Limits on short-range order in an alloy on the chain

The infinite chain has a site at every integer x, and R is the distance between two sites. A fraction θ of the sites hold solute atoms (n = 1), and the rest host atoms (n = 0). Each symmetry class of pairs has a mean P = ⟨nᵢnⱼ⟩ and a Warren–Cowley parameter α = (P − θ²)/(θ − θ²).

class | R² | example | pairs per site
1 | 1 | 0 to 1 | 1
2 | 4 | 0 to 2 | 1
4 | 16 | −3 to 1 | 1

Bound α₄ from both sides, over all arrangements with (θ, α₁, α₂) = (1/4, −0.25, 0.6), (1/2, 0.25, −0.5), (2/5, 0.15, −0.25), (2/5, −0.3, −0.35) or (1/3, −0.5, −0.4).

An inequality that holds in every state of a small cluster can be averaged over all the cluster's symmetry images. That makes it a linear constraint on the moments (θ, P₁, P₂, P₄) in any configuration, periodic or not. Below, a, b, c, … are the values on a cluster's sites, in order, and brackets give the classes of their pairs. Coexisting domains of periodic structures attain any weighted mean of their moments.

For (1/4, −0.25, 0.6), P = (1 + 3α)/16.
Trivially P₁ ≥ 0, so α₁ ≥ −1/3. Let I be the pure host, with moments (0, 0, 0, 0). Let II be solute atoms only where x ≡ 0, 2 mod 5 (5-site cell), with moments (2/5, 0, 1/5, 0). The mixture (3/8) I + (5/8) II attains it.
On the pair a at 0, b at 1 [in class 1], L₁ = ⟨b(1−a)⟩ = θ − P₁ ≥ 0.
P₁ = θ − L₁ ≤ 1/4, so α₁ ≤ 1. Let III be the pure solute, with moments (1, 1, 1, 1). The mixture (3/4) I + (1/4) III attains it.

Now fix α₁ = −0.25, so that P₁ = 1/64.
Trivially P₂ ≥ 0, so α₂ ≥ −1/3. Let IV be solute atoms only where x ≡ 0 mod 3 (3-site cell), with moments (1/3, 0, 0, 0). Let V be solute atoms only where x ≡ 0, 1 mod 6 (6-site cell), with moments (1/3, 1/6, 0, 0). The mixture (1/4) I + (21/32) IV + (3/32) V attains it.
On the pair 0, 2 [in class 2], L₂ = ⟨b(1−a)⟩ = θ − P₂ ≥ 0.
P₂ = θ − L₂ ≤ 1/4, so α₂ ≤ 1. Let VI be solute atoms only where x ≡ 0 mod 2 (2-site cell), with moments (1/2, 0, 1/2, 1/2). The mixture (33/64) I + (15/32) VI + (1/64) III attains it.

Now fix α₂ = 0.6, so that P₁ = 1/64 and P₂ = 7/40.
On the straight row a at −2, b at 0, c at 2 [ab, bc in class 2; ac in 4], the integer N = a−b+c has ⟨N⟩ = θ and ⟨N²⟩ = 3θ − 4P₂ + 2P₄, so N(N−1) ≥ 0 gives L₃ = θ − 2P₂ + P₄ ≥ 0.
P₄ = 2P₂ + L₃ − θ ≥ 1/10, so α₄ ≥ 1/5. Let VII be solute atoms only where x ≡ 0, 1, 3, 6 mod 8 (8-site cell), with moments (1/2, 1/8, 1/4, 0). The mixture (73/160) I + (7/32) II + (1/5) VI + (1/8) VII attains it.
On the pair −3, 1 [in class 4], L₄ = ⟨b(1−a)⟩ = θ − P₄ ≥ 0.
P₄ = θ − L₄ ≤ 1/4, so α₄ ≤ 1. Let VIII be solute atoms only where x ≡ 0 mod 4 (4-site cell), with moments (1/4, 0, 0, 1/4). Let IX be solute atoms only where x ≡ 0, 1 mod 4 (4-site cell), with moments (1/2, 1/4, 0, 1/2). The mixture (33/80) I + (7/40) VIII + (7/20) VI + (1/16) IX attains it. These bounds on α₄ span 60% of a lone pair's range, −1/3 to 1. They rule out α₄ = 0.

For (1/2, 0.25, −0.5), P = (1 + α)/4, so P₁ = 5/16 and P₂ = 1/8.
On the sites of L₃, (a+b+c−1)(a+b+c−2) ≥ 0 gives L₅ = 1 − 3θ + 2P₂ + P₄ ≥ 0.
P₄ = 3θ + L₅ − 1 − 2P₂ ≥ 1/4, so α₄ ≥ 0. Let X be solute atoms only where x ≡ 0, 1, 2, 3 mod 8 (8-site cell), with moments (1/2, 3/8, 1/4, 0). The mixture (1/2) IX + (1/2) X attains it.
P₄ = θ − L₄ ≤ 1/2, so α₄ ≤ 1. The mixture (1/8) I + (3/4) IX + (1/8) III attains it. These bounds on α₄ span 50% of a lone pair's range, −1 to 1.

For (2/5, 0.15, −0.25), P = (4 + 6α)/25, so P₁ = 49/250 and P₂ = 1/10.
Trivially P₄ ≥ 0, so α₄ ≥ −2/3. The mixture (81/250) IV + (69/250) V + (2/5) X attains it.
P₄ = θ − L₄ ≤ 2/5, so α₄ ≤ 1. The mixture (123/500) I + (27/250) VI + (3/5) IX + (23/500) III attains it. These bounds on α₄ span 100% of a lone pair's range, −2/3 to 1.

For (2/5, −0.3, −0.35), P = (4 + 6α)/25, so P₁ = 11/125 and P₂ = 19/250.
P₄ = 3θ + L₅ − 1 − 2P₂ ≥ 6/125, so α₄ ≥ −7/15. The mixture (3/5) IV + (1/5) VII + (12/125) IX + (13/125) X attains it.
On the straight row a at −1, b at 0, c at 1, d at 2, e at 3, add these lines, whose means follow the arrows:
  −2(b + c + d) → −6θ
  2(ab + bc + cd + de) → 8P₁
  2bd + ac + ce → 4P₂
  −2ae → −2P₄
Over 2⁵ states the least sum is −2, so L₆ = 1 − 3θ + 4P₁ + 2P₂ − P₄ ≥ 0.
P₄ = 1 − 3θ + 4P₁ + 2P₂ − L₆ ≤ 38/125, so α₄ ≤ 3/5. The mixture (26/125) VIII + (36/125) IV + (19/125) VI + (44/125) IX attains it. These bounds on α₄ span 64% of a lone pair's range, −2/3 to 1.

For (1/3, −0.5, −0.4), P = (1 + 2α)/9, so P₁ = 0 and P₂ = 1/45.
Trivially P₄ ≥ 0, so α₄ ≥ −1/2. The mixture (1/45) I + (13/15) IV + (1/9) II attains it.
P₄ = 1 − 3θ + 4P₁ + 2P₂ − L₆ ≤ 2/45, so α₄ ≤ −3/10. The mixture (4/45) VIII + (13/15) IV + (2/45) VI attains it. These bounds on α₄ span 13% of a lone pair's range, −1/2 to 1. They rule out α₄ = 0.

The searches whose results were kept took 0.02 s, with candidate clusters and inequalities already listed.